A quantum dot of twelve unit cubes in three layers

Layer 1:
· · ·
A B ·
C · ·

Layer 2:
· D ·
E F ·
G · ·

Layer 3:
H I ·
J K L
· · ·

Layers are stacked along z, with x to the right and y up the page. Bound the lowest eigenvalue λ of the continuum −∇² in the union of A to L, with ψ = 0 on its surface. Which shared faces matter most to the lower bound?

Bounds are rounded outwards (lower ones down, upper ones up). Gaps and losses come from the printed bounds.

Enlarging the dot lowers λ, so the enclosing 3×3×3 box gives λ ≥ π²(1/9 + 1/9 + 1/9) ≥ 3.289. The ball of the same volume 12, with a radius just under 1.4203, lies lower too (Faber–Krahn), so λ ≥ π²/1.4203² ≥ 4.892. Along a wall-to-wall chord of length ℓ, the kinetic energy is at least π²/ℓ² per unit probability. Summed over the axis-parallel chords through a point, 1/ℓ² is 1/9 + 1/9 + 1/4 = 17/36 in J and K; 1/9 + 1/4 + 1/4 = 11/18 in A, E and F; 1/4 + 1/4 + 1/4 = 3/4 in I; 1/9 + 1/4 + 1 = 49/36 in B; 1/4 + 1/4 + 1 = 3/2 in C, D, G and H; 1/9 + 1 + 1 = 19/9 in L. So λ ≥ 17π²/36 ≥ 4.660.

A plane section, which costs at least its own lowest level (certified separately), can replace two of the chords. Each cube then pays for its section and for the chord normal to it.

normal | sections and their lower bounds | a cheapest cube | λ ≥
x | ACEGHJ 4.66; BDFIK 4.69; L 19.73 | J: 4.66 + π²/9 | 5.75
y | ABEFJKL 3.47; DHI 9.58; CG 12.33 | A: 3.47 + π²/4 | 5.93
z | HIJKL 4.69; DEFG 8.58; ABC 9.58 | J: 4.69 + π²/9 | 5.78

The inscribed 2×1×3 box ABEFJK gives λ ≤ 49π²/36 ≤ 13.44. A better trial state mixes the normalized ground states of four boxes, each extended by zero: u₁ on ABEFJK (2×1×3, level 13.44), u₂ on ACEG (1×2×2, level 14.81), u₃ on DFIK (1×2×2, level 14.81) and u₄ on HIJK (2×2×1, level 14.81). Where they overlap, (∫uᵢuⱼ, ∫∇uᵢ·∇uⱼ) is (0.291, 1.77) for u₁u₂ and u₁u₃; (0.214, 1.30) for u₁u₄; (0.360, 2.67) for u₃u₄. These are rounded to the safe side, and ψ = 5u₁ + 2u₂ + 3u₃ + 3u₄ has ∫ψ² ≥ 74.45 and ∫|∇ψ|² ≤ 837.38, so λ ≤ 11.25.

Hersch's method gives each shared face its own number p, and adds p∫ψ² over that face to the energy on one side and −p∫ψ² on the other, which changes nothing in total. Each cube then separates into intervals with these Robin coefficients at their ends (∞ at walls), and λ is at least the lowest cube's level. The table gives each interval's two coefficients and its ground state, with rounded constants and coordinates measured within the cube, and adds up the exact levels, each rounded down.

cube | x ends: ground state | y | z | level ≥
A | (∞, 0.7): sin(1.92x) | (1.3, ∞): sin(2.12(1−y)) | (∞, −0.9): sin(0.542z) | 3.68 + 4.49 + 0.29 = 8.46
B | (−0.7, ∞): sin(0.921(1−x)) | (∞, ∞): sin(πy) | (∞, −1.6): sinh(1.43z) | 0.84 + 9.86 − 2.04 = 8.66
C | (∞, ∞): sin(πx) | (∞, −1.3): sinh(0.978y) | (∞, −1.1): sinh(0.553z) | 9.86 − 0.96 − 0.31 = 8.59
D | (∞, ∞): sin(πx) | (−1.7, ∞): sinh(1.55(1−y)) | (∞, −0.6): sin(1.05z) | 9.86 − 2.42 + 1.10 = 8.54
E | (∞, −0.2): sin(1.43x) | (2.4, ∞): sin(2.36(1−y)) | (0.9, 0.1): cos(0.898z − 0.79) | 2.05 + 5.58 + 0.80 = 8.43
F | (0.2, ∞): sin(1.69(1−x)) | (∞, 1.7): sin(2.22y) | (1.6, −0.2): sin(0.851z + 0.49) | 2.85 + 4.94 + 0.72 = 8.51
G | (∞, ∞): sin(πx) | (∞, −2.4): sinh(2.36y) | (1.1, ∞): sin(2.06(1−z)) | 9.86 − 5.56 + 4.24 = 8.54
H | (∞, −1.1): sinh(0.553x) | (−1.3, ∞): sinh(0.978(1−y)) | (∞, ∞): sin(πz) | −0.31 − 0.96 + 9.86 = 8.59
I | (1.1, ∞): sin(2.06(1−x)) | (−0.7, ∞): sin(0.921(1−y)) | (0.6, ∞): sin(1.88(1−z)) | 4.24 + 0.84 + 3.53 = 8.61
J | (∞, −0.3): sin(1.35x) | (∞, 1.3): sin(2.12y) | (−0.1, ∞): sin(1.50(1−z)) | 1.82 + 4.49 + 2.26 = 8.57
K | (0.3, 3.3): sin(1.39(1−x) + 0.40) | (∞, 0.7): sin(1.92y) | (0.2, ∞): sin(1.69(1−z)) | 1.92 + 3.68 + 2.85 = 8.45
L | (−3.3, ∞): sinh(3.29(1−x)) | (∞, ∞): sin(πy) | (∞, ∞): sin(πz) | −10.83 + 9.86 + 9.86 = 8.89

Hence λ ≥ 8.43, set by E, which beats the planes' 5.93. Subdividing tightens this. Each row below uses the optimal p on its grid for the lower bound, and Rayleigh–Ritz with piecewise triquadratic functions for the upper one. Graded parts grow as 1:3:5 from both ends.

parts per side | numbers p | functions | lower | upper | gap/upper | time
1 | 16 | 33 | 8.52 | 10.16 | 16% | 10 ms
2 equal | 208 | 483 | 9.01 | 9.91 | 9.1% | 50 ms
4 equal | 1984 | 4935 | 9.38 | 9.82 | 4.5% | 0.5 s
4 graded | 1984 | 4935 | 9.48 | 9.79 | 3.2% | 0.6 s
6 graded | 7056 | 17963 | 9.61 | 9.77 | 1.6% | 3.7 s

The undivided cubes give 8.526 with optimal p. Here one face at a time is held at p = 0, a plain Neumann cut, and the others are re-optimized.

face | size of its best p | λ ≥ | loss
E–G | 2.40 | 7.772 | 0.754
D–F | 1.69 | 7.930 | 0.596
K–L | 3.36 | 8.153 | 0.373
B–F | 1.61 | 8.332 | 0.194
H–J | 1.28 | 8.332 | 0.194
I–K | 0.77 | 8.353 | 0.173
H–I | 1.14 | 8.379 | 0.147
A–E | 0.93 | 8.424 | 0.102
A–C | 1.35 | 8.447 | 0.079
D–I | 0.62 | 8.469 | 0.057
C–G | 1.07 | 8.490 | 0.036
A–B | 0.75 | 8.494 | 0.032
J–K | 0.31 | 8.500 | 0.026
E–F | 0.18 | 8.505 | 0.021

No other face costs more than the last row.